A donor off centre in a square quantum well in a magnetic field

An electron between hard walls at z = 0 and 0.75 has H = ½(p + A)² − 1/r, with r measured from z = 0.09375 on the axis, and A = 2.5(−y, x), in effective atomic units. In the continuum, enclose E, the lowest level with L_z = −1, measured from (8/9)π² + 2.5.

Bounds are rounded outwards (lower ones down, upper ones up), with the costs Δ rounded down, and θ and the lowest K up. Percentages come from the printed bounds, and the one after “at most” is rounded up.

With ρ the distance in the plane, 1/r ≤ 1/ρ, and dropping the diamagnetic term gives the two-dimensional level n = 3/2, E ≥ −2/9 − 5, the last term being B(L_z − 1)/2.

Subband n is sin(nπz/0.75). The next six subbands, 2, 3, 4, 5, 6 and 7, cost 3, 8, 15, 24, 35 and 48 times (8/9)π² more than the lowest, or at least Δ = 26.3, 70.1, 131, 210, 307 and 421. Hydrogen's ground state and the diamagnetic inequality give ⟨1/r⟩ ≤ √(2⟨K⟩) for the whole kinetic energy K. The ratio of that bound to K's excess over the threshold falls as K grows. So in the higher subbands it is greatest at their lowest K, about 37.6, where it's √75.2/26.3 ≤ θ = 0.33. So 0.67Δ is left after the attraction. Let V(ρ) be the elements of 1/r from the lowest subband, with V₁ the diagonal one. Keeping that subband alone, the planar well of depth V₁ bounds E from above. Completing a square with each higher subband's remaining cost gives the deeper well W = V₁ + ΣV²/(0.67Δ), which bounds it from below. The table shows three of the V. Its W sums five, unrounded, and charges the rest of the variance to the sixth Δ.
ρ | 1/ρ | V₁ | V to 2 | V to 3 | V to 4 | variance of 1/r | W | 3.13/ρ − 4.68 + 3.125ρ²
0.03 | 33.3 | 5.22 | 3.6 | 2.6 | 1.8 | 26 | 6.16 | 99.7
0.05 | 20.0 | 4.75 | 2.9 | 1.7 | 1.0 | 13 | 5.29 | 57.9
0.08 | 12.5 | 4.25 | 2.2 | 1.0 | 0.46 | 5.9 | 4.54 | 34.5
0.1 | 10.0 | 3.99 | 1.8 | 0.72 | 0.28 | 4.0 | 4.19 | 26.7
0.2 | 5.00 | 3.06 | 0.89 | 0.15 | 0.018 | 0.81 | 3.11 | 11.1
0.3 | 3.33 | 2.46 | 0.49 | 0.013 | −0.0033 | 0.24 | 2.47 | 6.03
0.5 | 2.00 | 1.73 | 0.18 | −0.021 | 0.0013 | 0.033 | 1.73 | 2.36
0.8 | 1.25 | 1.17 | 0.058 | −0.012 | 0.0021 | 0.0035 | 1.17 | 1.23
1 | 1.00 | 0.956 | 0.032 | −0.0073 | 0.0016 | 0.0011 | 0.956 | 1.58
2 | 0.500 | 0.494 | 0.0045 | −0.0012 | 3.2e-4 | 2.2e-5 | 0.494 | 9.39
The last column is proved to exceed W, so E ≥ −5 + 4.68 − 3.13²/(2·1.5²) ≥ −2.50. The mean squared separation along z is 0.5625·(43/192 − 0.5/π²) ≈ 0.09748, so far out V₁ ≈ 1/ρ − 0.0487/ρ³.

Fine staircases put V₁'s level between −1.27653 and −1.27596, so E ≤ −1.27596. All the V² add up to the variance of 1/r in the lowest subband, so W's sum can stop after a few terms, with the remainder charged to the next Δ:
terms | next Δ | lower | gap/binding | seconds
0 | 26.3 | −1.27870 | 0.21% | 0.5
1 | 70.1 | −1.27863 | 0.21% | 0.5
2 | 131 | −1.27863 | 0.21% | 0.5
3 | 210 | −1.27863 | 0.21% | 0.6
5 | 421 | −1.27863 | 0.21% | 0.6
So one subband misses at most 0.21% of the binding energy, which is taken at the upper bound. The staircases' own error is 21% of the last gap.

The one-subband state has ⟨ρ⟩ ≈ 0.795 and ⟨V₁⟩ ≈ 1.31, and ⟨V²⟩/Δ is 0.036/26.3 ≈ 0.0014 for 2, 0.0014/70.1 ≈ 2.0e-5 for 3, 2.1e-4/131 ≈ 1.6e-6 for 4, 6.0e-5/210 ≈ 2.9e-7 for 5 and 1.4e-5/307 ≈ 4.6e-8 for 6 (uncertified).

Moving the donor (at the centre only odd n couple):
its z | θ | lower | upper | gap/binding
0.375 | 0.19 | −1.416258 | −1.415319 | 0.066%
9/32 | 0.33 | −1.39849 | −1.39673 | 0.13%
0.1875 | 0.33 | −1.34892 | −1.34622 | 0.20%
0.09375 | 0.33 | −1.27863 | −1.27596 | 0.21%
0 | 0.33 | −1.20035 | −1.19816 | 0.18%
−0.1875 | 0.33 | −1.04851 | −1.04704 | 0.14%